An electron and a repulsive charge in a hard sphere with a square-planar field

In atomic units and without spin, H = ½p² + 1/r + 0.04(x⁴ − 6x²y² + y⁴) in the continuum ball r < 3, with ψ = 0 at its wall. Enclose E, the lowest level with L_z ≡ 2 mod 4, odd parity in y and even parity in z. Levels are counted within that sector.

Bounds are rounded outwards (lower ones and floors down, upper ones up). Gaps come from the printed numbers.

Split off U = 0.04(x⁴ − 6x²y² + y⁴), which is at least −3.24 in the ball. The rest separates, and local energies bound its first levels:
level | orbital (m) | at least | with U = −3.24
1 | 3d (2) | 2.382 | −0.858
2 | 5g (2) | 4.197 | 0.957
3 | 4d (2) | 5.267 | 2.027
4 | 7i (2) | 6.588 | 3.348
5 | 7i (6) | 6.588 | 3.348
6 | 6g (2) | 8.189 | 4.949

Try f = r²(3 − r)Y(2, 2), where Y(ℓ, m) are normalized spherical harmonics with Condon–Shortley signs, taken real and going as sin mφ.
  (x⁴ − 6x²y² + y⁴)Y(2, 2) = r⁴[−(8/21)Y(2, 2) + (16√3/231)Y(4, 2) + (4√10010/1001)Y(6, 6) − (0.017970)Y(6, 2)], and ⟨r⁴⟩ = 3402/143.
With ⟨½p²⟩ = 2 and ⟨1/r⟩ = 1/2, ⟨H⟩ ≈ 2 + 0.5 − 0.36252, so E ≤ 2.138, and the variance is 1.380. Temple's bound E ≥ ⟨H⟩ − variance/(ρ − ⟨H⟩) needs a floor ρ under level 2 but above ⟨H⟩, and 0.957 is too low.

To raise it, replace U by sU − 3.24(1 − s), so that every level rises with s. A floor ρ for one level then stays valid at larger s. There, each negative root of (H − ρ)v = μ(H − ρ)²v in a basis gives a floor ρ + 1/μ for one of the levels below (Lehmann). With 100 polynomials, and each s chosen beforehand from their Ritz values:
s | floor used | new floors, from level 1 | seconds, given the matrices
0.45 | 4.949 for level 6 | 0.457, 2.310, 3.355, 4.684, 4.821 | 0.005
0.85 | 4.684 for level 4 | 1.606, 3.498, 4.520 | 0.005
1 | 4.520 for level 3 | 2.031, 3.940 | 0.004
With ρ = 3.940 as the floor for level 2, the single function f gives about 2.1375 − 1.380/1.803, so E ≥ 1.37. Two orthogonal functions, each normalized, do better:
function | row of H | row of H² | coefficient
r²(3 − r)Y(2, 2) | 2.1375, 0.3782 | 5.949, 7.299 | 5
r²(3 − r)(r − 21/10)Y(2, 2) | 0.3782, 5.6130 | 7.299, 50.008 | −1
That mixture has ⟨H⟩ ≈ 55.2685/26 ≈ 2.1257, ⟨H²⟩ ≈ 125.743/26 ≈ 4.836 and variance 0.317, so 1.95 ≤ E ≤ 2.13.

Lehmann's lower bound is Temple's for the best mixture. Here it and Ritz's upper bound use polynomials in r, x, y and z that vanish at the wall, and Δ ≈ 1.91 is the distance to level 2.
degree | functions | Lehmann from 3.940 | Ritz | gap/Δ | seconds, given the matrices
3 | 1 | 1.37 | 2.14 | 0.40 | 0.003
4 | 2 | 1.95 | 2.10 | 0.079 | 0.003
5 | 4 | 1.982 | 2.071 | 0.047 | 0.003
6 | 6 | 1.998 | 2.070 | 0.038 | 0.003
7 | 10 | 2.007 | 2.040 | 0.017 | 0.003
9 | 20 | 2.0302 | 2.0319 | 8.9e-4 | 0.004
11 | 35 | 2.03111 | 2.03164 | 2.8e-4 | 0.005
13 | 56 | 2.031537 | 2.031549 | 6.3e-6 | 0.006
16 | 100 | 2.03154730 | 2.03154784 | 2.8e-7 | 0.009
The first floor, 0.957, is below E itself.

The best function has ⟨x⁴ − 6x²y² + y⁴⟩ ≈ −10.4 (f has −9.06), and its largest weights are 0.9870 on Y(2, 2), 0.0082 on Y(6, 6), 0.0047 on Y(4, 2), 7.2e-5 on Y(6, 2) and 2.8e-5 on Y(10, 10) (uncertified).

Scaling the applied field:
factor | steps in s | level 2's floor before | after | lower | upper
0.1 | 1 | 3.873 | 4.175 | 2.35304 | 2.35305
0.3 | 1 | 3.225 | 4.129 | 2.29006 | 2.29007
0.7 | 2 | 1.929 | 4.026 | 2.15006 | 2.15007
1 | 3 | 0.957 | 3.940 | 2.03154 | 2.03155
1.3 | 5 | −0.015 | 3.846 | 1.90022 | 1.90023